The 2³S → 2³P oscillator strength of Si¹²⁺, enclosed

Si¹²⁺ has H = −½∇₁² − ½∇₂² − 14/r₁ − 14/r₂ + 1/r₁₂, in atomic units, in the continuum, with a fixed nucleus. ψ is its lowest ³S state, 2³S. ψ′ is the m = 0 member of the lowest odd ³P level, ω higher. Bound T = |⟨ψ′|z₁ + z₂|ψ⟩| and f = 2ωT², using Hylleraas trial functions φ: exponentials times polynomials in r₁, r₂ and r₁₂, integrated in interval arithmetic. Bounds are rounded outwards. Widths are taken from the printed bounds; other table entries, intermediate steps and diagnostics use unrounded values.

As an exception, the bounds on f use the printed ones on T. The table's sines and the margin on T are rounded up, Temple's L and the floor β down, and the share of the total strength outwards.

Dropping the repulsion lowers every level, so the second ³S level of Si¹²⁺ is above the bare 1s3s energy, β = −98(1 + 1/9) = −980/9 ≈ −108.89. The 286-term function has the energy U = −119.9167743689 and variance 1.42×10⁻⁶, so Temple gives L = U − 1.42×10⁻⁶/11.03 ≈ −119.916774498. φ = exp(−13.5r₁ − 3.5r₂) − (1 ↔ 2) has E ≈ −118.9079, so by Eckart its angle to the 2³S state has tan θ ≤ τ = √((E − L)/(β − E)) = √(1.0089/10.019) ≈ 0.31734.

Likewise the second ³P level of Si¹²⁺ is above the bare 1s3p energy, β = −98(1 + 1/9) = −980/9 ≈ −108.89. The 286-term function has the energy U = −119.414049500 and variance 1.93×10⁻⁵, so Temple gives L = U − 1.93×10⁻⁵/10.53 ≈ −119.41405134. φ′ = z₂ exp(−14r₁ − 6.5r₂) − (1 ↔ 2) has E ≈ −119.398020, so by Eckart its angle to the 2³P state has tan θ′ ≤ τ′ = √((E − L)/(β − E)) = √(0.016032/10.509) ≈ 0.03906.

So ω lies in [0.5027230, 0.5027250]. Let s and s′ be the sines of the two angles, and t the trial functions' matrix element. Replacing ψ′ by φ′ costs at most s′‖(z₁ + z₂)ψ‖, which is below s′/√ω by the Thomas–Reiche–Kuhn sum rule. Replacing ψ by φ then costs s times the rest of (z₁ + z₂)φ′ among the S states, at most D = √(⟨R²⟩/3 − t²) in φ′, where R is the sum of the two position vectors. For the pair above, t = 0.233572 and D = √(0.187846/3 − 0.233572²) ≈ 0.08977. So T is within 0.0390/0.7090 + 0.302×0.08977 ≈ 0.0822 of t cos θ cos θ′, in [0.140, 0.316].

terms | seconds | s | s′ | t | D | T | f
1/1 | 1.4 (mostly shared set-up) | 0.303 | 0.0391 | 0.23357 | 0.0898 | [0.140, 0.316] | [0.019, 0.101]
4/4 | 0.29 | 0.0197 | 0.0152 | 0.22697 | 0.0929 | [0.203, 0.251] | [0.0414, 0.0634]
10/10 | 0.35 | 0.00141 | 0.00642 | 0.22672 | 0.0961 | [0.217, 0.236] | [0.0473, 0.0560]
20/20 | 0.63 | 0.000602 | 0.00280 | 0.22671 | 0.0959 | [0.2227, 0.2308] | [0.0498, 0.0536]
35/35 | 0.93 | 0.000333 | 0.00135 | 0.22671 | 0.0959 | [0.2247, 0.2287] | [0.0507, 0.0526]
84/84 | 4.9 | 0.000140 | 0.000444 | 0.22671 | 0.0959 | [0.2260, 0.2274] | [0.05135, 0.05200]
165/165 | 14 | 0.000109 | 0.000421 | 0.22671 | 0.0959 | [0.2261, 0.2274] | [0.05139, 0.05200]
286/286 | 42 | 0.000108 | 0.000418 | 0.22671 | 0.0959 | [0.2261, 0.2274] | [0.05139, 0.05200]

The last f is 1.2% of its middle wide, with 98% of the error from the P state, which is 10.5 below its β. The line holds 2.56 to 2.60% of the total strength of 2. Without the repulsion, T would be 3/14 = 0.2143, so the repulsion multiplies it by [1.0551, 1.0612].